Three spin-½ fermions in a harmonic trap with a dimple, in one dimension

Three spin-½ fermions (ħ = m = 1) move in the continuum on the whole line, in the potential v(x) = 0.125x² − 2 exp(−x²). They have the Gaussian repulsion w(r) = 2 exp(−r²). E is the lowest doublet, and E′ the lowest quartet.

Bounds, including those on v, orbital energies and Onsager's cost, are rounded outwards (lower ones down, upper ones up). Gaps and the percentage recovered come from the printed numbers.

Cutting the line at ±7 with Neumann conditions can only lower E, and v ≥ 6.124 outside. With one, two or three particles out there, their repulsion dropped and the rest bounded as below, the energy is at least −1.157 + 6.124 = 4.967, −1.140 + 2 × 6.124 = 11.108 or 3 × 6.124 = 18.372. So a lower bound for |x| < 7 holds on the whole line, up to 4.967.

Inside the cuts, orbitals 1 to 6 have energies of at least −1.140, 0.205, 0.941, 1.467, 2.003, 2.524. Dropping w gives E ≥ −2 × 1.140 + 0.205 = −2.075.

Onsager: w is positive definite, so the three particles with countercharges 0.6, 1 and 0.6 at −1.25, 0 and 1.25 have energy ≥ 0, self-terms included. In place of their repulsion, v gains 0.6w(|x + 1.25|) + w(|x|) + 0.6w(|x − 1.25|), at a cost of ½(3 + 0.6² + 1² + 0.6²)w(0) + 1.2w(1.25) + 0.36w(2.5) ≤ 5.225. The new levels inside the cuts give E ≥ 2 × 1.046 + 1.451 − 5.225 = −1.682, recovering 20% of w's effect (about 1.97).

A preliminary trial state gives E ≤ −0.09. Bazley's inequality w ≥ P[P(w + c)⁻¹P]⁻¹P − c holds for any projection P and shift c > 0. If P keeps the orbital products with energy under the cutoff −0.09 + 3c, all others stay at or above −0.09, and a finite matrix gives the bound. Projected singly, the pairs in the orbitals (1,1,2), even or odd under exchange, would trade means for harmonic means:
pair | number | ⟨w⟩ | 1/⟨1/(w + 0.1)⟩ − 0.1
(1,1) even | 1 | 1.289 | 0.703
(1,2) odd | 1.5 | 0.755 − 0.305 ≈ 0.450 | 0.150
(1,2) even | 0.5 | 0.755 + 0.305 ≈ 1.060 | 0.390
First order is about −2.075 + 1.289 + 1.5 × 0.450 + 0.5 × 1.060 ≈ 0.419. The cutoff 0.21 keeps seven doublets and gives −0.677. The best trial state's main configurations in the first eight orbitals have these uncertified weights.
orbitals | energy | in that matrix's lowest state | in the best trial state
(1,1,2) | −2 × 1.140 + 0.205 = −2.075 | 0.8893 | 0.7033
(1,1,4) | −2 × 1.140 + 1.467 = −0.813 | 0.0672 | 0.1844
(1,2,3) | −1.140 + 0.205 + 0.941 = 0.006 | 0.0434 | 0.0910
(2,2,4) | 2 × 0.205 + 1.467 = 1.877 | left out | 0.0057
(1,3,4) | −1.140 + 0.941 + 1.467 = 1.268 | left out | 0.0051
(1,2,5) | −1.140 + 0.205 + 2.003 = 1.068 | left out | 0.0029
(1,1,6) | −2 × 1.140 + 2.524 = 0.244 | left out | 0.0023
all others | – | 0.0001 | 0.0053

Rayleigh–Ritz with walls at ±7 gives upper bounds, and gaps are relative to w's effect, 1.97.
c | cutoff | Neumann states | lower | upper | gap | time
0.1 | 0.21 | 7 | −0.68 | −0.03 | 33% | 70 ms
0.5 | 1.41 | 18 | −0.25 | −0.05 | 10% | 70 ms
1 | 2.91 | 44 | −0.146 | −0.083 | 3.2% | 80 ms
2 | 5.91 | 165 | −0.1052 | −0.0987 | 0.33% | 0.14 s
3 | 8.91 | 438 | −0.10155 | −0.10066 | 0.045% | 0.26 s
5 | 14.91 | 1443 | −0.100976 | −0.100937 | 0.0020% | 2.3 s
At the fixed cutoff 8.91, c = 0.15 gives −0.10920, c = 1.5 gives −0.10231, c = 3 gives −0.10155 and c = 3.3 gives only the omitted states' 8.91 − 3 × 3.3 = −0.99. Altogether −0.100976 ≤ E ≤ −0.100937.

The same method encloses the other state.
state | bound without w (inside the cuts) | main orbitals and weight | lower | upper | minus E
lowest quartet | 0.006 | (1,2,3), 87% | 0.7266020 | 0.7266084 | [0.8275390, 0.8275844]

Other repulsions give:
w | E | E′ − E
0.2 exp(−r²) | [−1.82903, −1.82889] | [1.92579, 1.92595]
0.5 exp(−r²) | [−1.48248, −1.48204] | [1.70525, 1.70574]
exp(−r²) | [−0.95798, −0.95699] | [1.37028, 1.37136]
3 exp(−r²) | [0.51879, 0.51976] | [0.44634, 0.44981]